Cutting a benzenoid C₃₄H₂₀ hydrocarbon of eight rings into fragments: lower bounds in the Hubbard model

The molecule is C₃₄H₂₀, with the SMILES c1ccc2cc3c(cc2c1)c1ccccc1c1c2cc4ccccc4cc2c2ccccc2c31. Its 34 carbons, numbered in that order, have one π orbital each, and the 41 bonds are 1–2–…–10, 11–12–…–34, 1–10, 4–9, 6–34, 7–11, 11–16, 17–34, 18–27, 20–25 and 28–33. The Hamiltonian is H = −t Σ hᵢⱼ + U Σ nᵢ↑nᵢ↓, where hᵢⱼ = Σσ (c†ᵢσ cⱼσ + h.c.) hops along a bond. Here t = 1 and U = 12, so energies are in units of t.

We bound E₀, the lowest energy of this finite lattice model with 34 π electrons, using interacting pieces of at most six atoms.

Bounds are rounded outwards (lower ones down, upper ones up). Gaps and percentages come from the printed numbers.

From above, the best determinant found, which breaks spin symmetry with |n↑ − n↓| up to 0.97, gives −6.762 and a matrix-product state of bond dimension 300 gives E₀ ≤ −8.760, with a hopping energy of −17.1. For a lower bound, put xᵢ = nᵢ − 1 and qᵢ = xᵢ²/2. Since Σxᵢ = 0, the on-site terms equal 12Σqᵢ. If H is cut into pieces, E₀ is at least the sum of their lowest eigenvalues, each taken over all electron numbers N and spins S (Anderson's bound).

Start with the stars (an atom and its neighbours). Each term is shared equally among those of the 34 pieces that contain it. Like pieces share a row.

piece | how many | N, S | energy ≥
−(1/2)(h₁₂ + h₂₃) + 4(q₁ + q₂ + q₃) | 8 | 3, 1/2 | −0.3539
−(1/2)(h₁,₁₀ + h₉,₁₀) + 4(q₁ + q₁₀) + 3q₉ | 8 | 3, 1/2 | −0.3773
−(1/2)(h₃₄ + h₄₅ + h₄₉) + 4(q₃ + q₅) + 3(q₄ + q₉) | 4 | 4, 1 | −0.5516
−(1/2)(h₄₅ + h₅₆) + 3(q₄ + q₆) + 4q₅ | 4 | 3, 1/2 | −0.3998
−(1/2)(h₅₆ + h₆₇ + h₆,₃₄) + 4q₅ + 3(q₆ + q₇ + q₃₄) | 8 | 4, 1 | −0.5769
−(1/2)(h₆,₃₄ + h₁₇,₃₄ + h₃₃,₃₄) + 3(q₆ + q₁₇ + q₃₃ + q₃₄) | 2 | 4, 1 | −0.6017

So E₀ ≥ −8×0.3539 − 8×0.3773 − 4×0.5516 − 4×0.3998 − 8×0.5769 − 2×0.6017 = −15.4738. The pieces' ground states disagree: ⟨h₁₁,₁₂⟩ is 0.61 in {7, 11, 12, 16} but 0.79 in {11, 12, 13} (the symmetry-averaged trial state has 0.42), and ⟨q₁₇⟩ is 0.029 in {6, 17, 33, 34} but 0.076 in {16, 17, 18, 34} (the trial state has 0.023). Moving a little of a term to the piece where it contributes the higher energy raises the sum.

The next table tunes the shares, then adds a free-electron piece that spans the whole graph (its minimum is −Σ|one-electron levels|), and then lets overlapping pieces trade terms Sᵢ·Sⱼ, xᵢxⱼ and longer hops that cancel in the sum.

pieces | how many | atoms in each | equal | tuned | free piece | trades | gap/hopping energy | seconds
bonds | 41 | 2 | −29.27 | −28.88 | −28.17 | −28.17 | 114% | 3.3
stars | 34 | 3–4 | −15.48 | −11.16 | −11.16 | −11.10 | 14% | 9.6
connected triples | 62 | 3 | −17.47 | −13.85 | −13.85 | −13.80 | 29% | 15
hexagons | 8 | 6 | −12.78 | −12.48 | −12.48 | −12.43 | 21% | 12
connected sets of four | 110 | 4 | −16.60 | −10.74 | −10.74 | −10.37 | 9.4% | 180
bonds with all their neighbours | 41 | 4–6 | −14.42 | −10.07 | −10.07 | −9.78 | 6.0% | 66

For the bonds with all their neighbours, the three steps remove 77%, 0% and 5% of the equal shares' gap. The stars end above the hexagons, although the latter have up to six atoms.

Here is a whole certificate on the stars, with the shares from the column “tuned” rounded. Copies are images under the twofold symmetry of H. A piece's slack is its mean in the symmetry-averaged trial state less its bound.

piece | copies | N, S | energy ≥ | slack
−0.5h₁₂ − 0.55h₂₃ − 0.1q₁ + 10.9q₂ + 1.7q₃ | 2 | 2, 0 or 4, 0 | −0.297 | 0.049
−0.5h₁₂ − 0.55h₁,₁₀ + 10.95q₁ − 0.1q₂ + 1.75q₁₀ | 2 | 2, 0 or 4, 0 | −0.295 | 0.049
−0.45h₁,₁₀ − 0.4h₉,₁₀ + 1.15q₁ − 0.05q₉ + 8.6q₁₀ | 2 | 3, 1/2 | −0.249 | 0.046
−0.45h₂₃ − 0.4h₃₄ + 1.2q₂ + 8.65q₃ − 0.05q₄ | 2 | 3, 1/2 | −0.246 | 0.045
−0.6h₃₄ − 0.65h₄₅ − 0.5h₄₉ + 1.65q₃ + 11.6q₄ + 2q₅ − 0.1q₉ | 2 | 3, 1/2 or 5, 1/2 | −0.466 | 0.110
−0.35(h₄₅ + h₅₆) + 0.55q₄ + 7.75q₅ + 0.1q₆ | 2 | 3, 1/2 | −0.196 | 0.048
−0.5h₄₉ − 0.65h₈₉ − 0.6h₉,₁₀ − 0.1q₄ + 1.95q₈ + 11.8q₉ + 1.65q₁₀ | 2 | 3, 1/2 or 5, 1/2 | −0.461 | 0.110
−0.65h₅₆ − 0.5h₆₇ − 0.55h₆,₃₄ + 2.25q₅ + 11.35q₆ + 0.2q₇ + 0.5q₃₄ | 2 | 4, 1 | −0.458 | 0.112
−0.5(h₆₇ + h₇,₁₁) − 0.65h₇₈ + 0.1q₆ + 11.2q₇ + 2.2q₈ + 0.6q₁₁ | 2 | 4, 1 | −0.438 | 0.106
−0.45h₆,₃₄ − 0.5(h₁₇,₃₄ + h₃₃,₃₄) + 0.45q₆ + 0.7q₁₇ + 0.55q₃₃ + 10.35q₃₄ | 2 | 4, 1 | −0.386 | 0.112
−0.35(h₇₈ + h₈₉) + 0.3q₇ + 7.85q₈ + 0.35q₉ | 2 | 3, 1/2 | −0.194 | 0.047
−0.5(h₇,₁₁ + h₁₁,₁₆) − 0.6h₁₁,₁₂ + 0.3q₇ + 11.05q₁₁ + 1.75q₁₂ + 0.4q₁₆ | 2 | 4, 1 | −0.425 | 0.109
−0.4h₁₁,₁₂ − 0.45h₁₂,₁₃ − 0.05q₁₁ + 8.8q₁₂ + 1.25q₁₃ | 2 | 3, 1/2 | −0.241 | 0.043
−0.5(h₁₁,₁₆ + h₁₆,₁₇) − 0.6h₁₅,₁₆ + 0.4q₁₁ + 1.75q₁₅ + 11.1q₁₆ + 0.45q₁₇ | 2 | 4, 1 | −0.418 | 0.105
−0.55h₁₂,₁₃ − 0.5h₁₃,₁₄ + 1.45q₁₂ + 10.7q₁₃ + 0.05q₁₄ | 2 | 3, 1/2 | −0.301 | 0.049
−0.5h₁₃,₁₄ − 0.55h₁₄,₁₅ + 0.05q₁₃ + 10.7q₁₄ + 1.5q₁₅ | 2 | 3, 1/2 | −0.300 | 0.049
−0.45h₁₄,₁₅ − 0.4h₁₅,₁₆ + 1.25q₁₄ + 8.75q₁₅ − 0.05q₁₆ | 2 | 3, 1/2 | −0.242 | 0.043

So E₀ ≥ −2×0.297 − 2×0.295 − 2×0.249 − 2×0.246 − 2×0.466 − 2×0.196 − 2×0.461 − 2×0.458 − 2×0.438 − 2×0.386 − 2×0.194 − 2×0.425 − 2×0.241 − 2×0.418 − 2×0.301 − 2×0.300 − 2×0.242 = −11.226. The slacks of all copies add up to 2.464, which is this certificate's gap up to rounding, and 9% of that lies in the piece on {5, 6, 7, 34} and its image. The best entry in the table of all the cuts gives −9.78 ≤ E₀ ≤ −8.760.